⁴⁴Ca in the f7/2–p3/2–p1/2–f5/2 shell model with a Gaussian force, spin 0

⁴⁴Ca is modelled as four neutrons outside an inert ⁴⁰Ca core, in the finite basis of the orbits 0f7/2, 1p3/2, 1p1/2 and 0f5/2 at ε = 0, 2.1, 4 and 6.5 MeV. They interact only through the force v exp(−r₁₂²/b²), for oscillator orbitals of length b, with v = −24 MeV in spin singlets and −6 MeV in triplets. Bound E, the lowest of the 28 levels with spin I = 0.

Bounds are rounded outwards (lower ones down, upper ones up). Gaps come from the printed numbers, and each set of other percentages is rounded to sum to 100%, counting any unlisted rest.

Some diagonal elements of the interaction V, in MeV:
f7/2–f7/2, J = 0, 2, 4, 6: −1.77, −0.86, −0.46, −0.36
f7/2–p3/2, J = 2…5: −1.09, −0.33, −0.47, −0.22
f7/2–p1/2, J = 3, 4: −0.27, −0.63
p3/2–p3/2, J = 0, 2: −1.55, −0.61
p3/2–p1/2, J = 1, 2: −0.22, −1.01
p1/2–p1/2, J = 0: −0.88
Between J = 0 pairs in f7/2, p3/2, p1/2, f5/2, V ≈ [−1.77, −0.55, −0.35, −1.15; −0.55, −1.55, −0.94, −0.44; −0.35, −0.94, −0.88, −0.35; −1.15, −0.44, −0.35, −1.44].

Average over all determinants of (f7/2)⁴. Pair counts times means of the unrounded V are 6·(−0.5306) for f7/2–f7/2. With Σε = 0, this centroid, taken without regard to spin, is −3.18.

H is the sum over 6 pairs of V + (ε₁ + ε₂)/3, whose lowest eigenvalues are at least −2.350 (J = 0), −1.358 (J = 2), −0.768 (J = 4) and −0.534 (J = 6). So E ≥ 6·(−2.350) ≥ −14.10. By Yang's bound one pair state holds at most 4·18/(2·20) = 9/5 pairs, so filling the multiplets gives E ≥ (9/5)·(−2.350) + (21/5)·(−1.358) ≥ −9.94.

Minimizing ⟨H⟩ over two-body density matrices that obey necessary conditions gives a lower bound. Coupled to good angular momentum, the matrix has 94 entries, with ⟨I²⟩ = 0. D, Q and G require ⟨O†O⟩ ≥ 0 for O = aa, a†a† and a†a, and T1 and T2 require ⟨O†O + OO†⟩ ≥ 0 for a†a†a† and a†a†a, in blocks labelled by the rank of O. Where a row's optimum clearly violates a block not yet imposed, one is named.
conditions | blocks, largest size | E ≥ | gap | violated eigenvalue | time
D | 7, 8 | −9.302 | 201% | G(3): −0.48 | 30 ms
DQ | 14, 8 | −9.302 | 201% | G(3): −0.48 | 50 ms
DG | 15, 13 | −5.277 | 3.1% | T2(7/2): −0.0080 | 0.1 s
DQG | 22, 13 | −5.277 | 3.1% | T2(7/2): −0.0080 | 0.1 s
+T1 | 31, 28 | −5.277 | 3.1% | T2(7/2): −0.0080 | 0.4 s
+T2 | 41, 89 | −5.228 | 0.69% | – | 4 s
From above, seniority 0 (9 states, 7 ms) gives −5.169 and diagonalization (565 states, 30 ms) gives −5.214. So −5.228 ≤ E ≤ −5.214 MeV, with the lower bound from the +T2 row, whose own certificate isn't printed. Gaps to that upper bound are shares of 2.034 MeV, the trial state's gain below the centroid.

In the trial state, the DQG certificate's squares make up its gap of 0.063 MeV (D 57%, G 43%). Of its 8 G blocks, these matter most. Listed, from unrounded values, are the lowest eigenvalue at the DQ optimum, the MeV lost if the block is dropped, its squares' value in the trial state, and the main transitions in its leading square (where that is well determined).
block | eigenvalue | loss | value | transitions
(1) | −0.26 | 0.57 | 0.01 | –
(5) | −0.25 | 0.18 | 0.002 | 46% p3/2→f7/2, 30% f5/2→f7/2, 12% f5/2→f5/2
(3) | −0.48 | 0.15 | 0.01 | 28% f5/2→f7/2, 18% p1/2→f7/2, 15% f5/2→p3/2
(2) | −0.23 | 0.027 | 0.01 | 60% f5/2→f7/2, 22% p3/2→f7/2, 9% p1/2→p3/2

The orbits' occupations (uncertified), and the number of pairs in the fullest J = 0 state:
optimum | f7/2 | p3/2 | p1/2 | f5/2 | pairs
DQ | 3.08 | 0.52 | 0.13 | 0.27 | 3.48
DQG | 3.86 | 0.09 | 0.01 | 0.04 | 1.47
+T1 | 3.86 | 0.09 | 0.01 | 0.04 | 1.47
+T2 | 3.88 | 0.08 | 0.01 | 0.03 | 1.51
seniority 0 | 3.89 | 0.07 | 0.01 | 0.03 | 1.53
diagonalization | 3.88 | 0.07 | 0.01 | 0.03 | 1.52

With ⟨H⟩ ≤ −5.21 added, the last rung proves that the lowest state has, on average, 3.81 to 3.93 nucleons in f7/2, 0.03 to 0.14 in p3/2, 0.00 to 0.03 in p1/2 and 0.01 to 0.06 in f5/2. So f7/2 holds at least 0.07 fewer than the 4 of simple filling.